Is there a gap in a qubit chain with the moves 0010 ↔ 0100 and 0111 ↔ 1110?

Each site of an infinite chain has the states |0⟩, |1⟩, and H = Σhᵢ, where hᵢ acts on 4 consecutive sites as P₁ + 2P₂, with orthogonal projectors on
P₁: 2|0010⟩ − |0100⟩
P₂: 3|0111⟩ − |1110⟩
Bound Δ, the infimum of the positive spectrum over all finite defects and domain walls between zero-energy states.

All bounds are rounded outwards (lower ones down, upper ones up). The percentage width comes from the printed bounds, as does the percentage after “at least”, which is rounded down.

The moves conserve the count N(1). Up to period 3, the repeating patterns on which no term acts are 0, 1, 01 and 011.

Upper bounds. H maps a finite defect in such patterns only to other shapes and positions of it, and any positive level among these is at least Δ (z is the Bloch phase per step, tried at ±1). A search of hundreds of defects for low levels gave these examples:
- …000 11001011 000… and …000 11010011 000… form a closed class, which stays in place. On it 5H = [[4,−2], [−2,1]]. Here there is 1 zero mode, and the next level is 1.
- …111 0 111… only hops, in steps of 3. On it 5H = 10 − 3z − 3z⁻¹. At z = 1 this is 4/5.
- …000 1 000… only hops, in steps of 1. On it 5H = 5 − 2z − 2z⁻¹. At z = 1 this is 1/5.

On 5 sites, h₁+h₂ splits the strings on which it acts into connected classes:
00010 00100 01000: [[4,−2,0], [−2,5,−2], [0,−2,1]]/5, eigenvalues 0, 3/5, 7/5
00101 01001 (and 1 more with this spectrum): [[4,−2], [−2,1]]/5, eigenvalues 0, 1
00111 01110 11100: [[9,−3,0], [−3,10,−3], [0,−3,1]]/5, eigenvalues 0, 7/5, 13/5
01111 11101 (and 1 more with this spectrum): [[9,−3], [−3,1]]/5, eigenvalues 0, 2

On 7 sites, h₁+h₂+h₃+h₄ has these lowest classes:
0000010 0000100 0001000 0010000 0100000: [[4,−2,0,0,0], [−2,5,−2,0,0], [0,−2,5,−2,0], [0,0,−2,5,−2], [0,0,0,−2,1]]/5, characteristic polynomial x(25x² − 40x + 11)(25x² − 60x + 31), eigenvalues 0, (4 − √5)/5, (6 − √5)/5, (4 + √5)/5, (6 + √5)/5
0000101 0001001 0010001 0100001 (and 1 more with this spectrum): [[4,−2,0,0], [−2,5,−2,0], [0,−2,5,−2], [0,0,−2,1]]/5, characteristic polynomial x(x − 1)(25x² − 50x + 17), eigenvalues 0, (5 − 2√2)/5, 1, (5 + 2√2)/5
0001010 0010010 0010100 0100010 0100100 0101000: [[4,−2,0,0,0,0], [−2,9,−2,−2,0,0], [0,−2,5,0,−2,0], [0,−2,0,5,−2,0], [0,0,−2,−2,6,−2], [0,0,0,0,−2,1]]/5, characteristic polynomial x(x − 1)(25x² − 50x + 17)(25x² − 75x + 42), eigenvalues 0, (5 − 2√2)/5, (15 − √57)/10, 1, (5 + 2√2)/5, …
0001011 0010011 0100011 (and 4 more with this spectrum): [[4,−2,0], [−2,5,−2], [0,−2,1]]/5, eigenvalues 0, 3/5, 7/5

A short certificate, checked exactly, is M = 0.28{h₁,h₂} + 0.4{h₂,h₃} + 0.32{h₃,h₄} + 0.33{h₁,h₃} + 0.67{h₂,h₄} + {h₁,h₄} + ΣᵢΣ_P aᵢ(P) g(P) Pᵢ ≥ 0, where h = Σg(P) P:
projector | g | a₁, a₂, a₃, a₄ | g − Σa
P₁ | 1 | 0.13, 0.26, 0.22, 0.28 | 0.11
P₂ | 2 | 0.82, 0.37, 0.26, 0.44 | 0.11
The anticommutators have total weight 1 at each distance up to 3, as in H², and farther terms commute and have products ≥ 0. So the translates of M add up to at most H² − 0.11H, and Δ ≥ 0.11.

Lower bounds. Let εₘ be the least nonzero level of m consecutive terms with open ends. Terms more than 3 apart commute, so their products are ≥ 0, and ‖h‖ ≤ 2. Squaring the block and adding its translates, as Knabe did, then gives Δ ≥ (mεₘ − 3² × 2)/(m − 3), which no length below makes positive. More flexibly, a semidefinite program makes Σᵢⱼhᵢhⱼ/(m − |i − j|) − γΣhᵢ/m + Y⊗1 − 1⊗Y ≥ 0 on the block, where Y acts on the excited states of m − 1 terms, within each class of strings that they connect. Over all translates Y cancels and only distant products are missing, so H² ≥ γH and Δ ≥ γ.
m | largest matrix | εₘ ≥ | in the class of | unknowns in Y | γ | seconds
4 | 8 | 0.3527 | 0000010 | 36 | 0.199999 | 0.09
5 | 15 | 0.3071 | 00000010 | – | not run | 0.03
6 | 24 | 0.2792 | 000000010 | – | not run | 0.05
7 | 36 | 0.2608 | 0000000010 | – | not run | 0.09
8 | 70 | 0.2482 | 00000000010 | – | not run | 0.1
9 | 120 | 0.2391 | 000000000010 | – | not run | 0.3

What mattered at m = 4. Each version of that inequality is limited by a worst block state (uncertified), whose products at distance 0, 1, … add up to about the best γ, in units of its energy. With Y = 0 it has 39, 3, 2, 56% of its energy on successive terms, whereas Y forces equal shares.
version | % of its energy in the leading parts of h | products by distance | γ
Y = 0 | P₁: 56, P₂: 44 | 1.437, −0.133, −0.096, −1.702 | none
full | P₁: 100 | 1.000, −0.344, −0.456, ≈0 | 0.199999

So 0.199999 ≤ Δ ≤ 1/5, a width of under 0.001% of the upper bound. The level ε₉ exceeds Δ by at least 19%.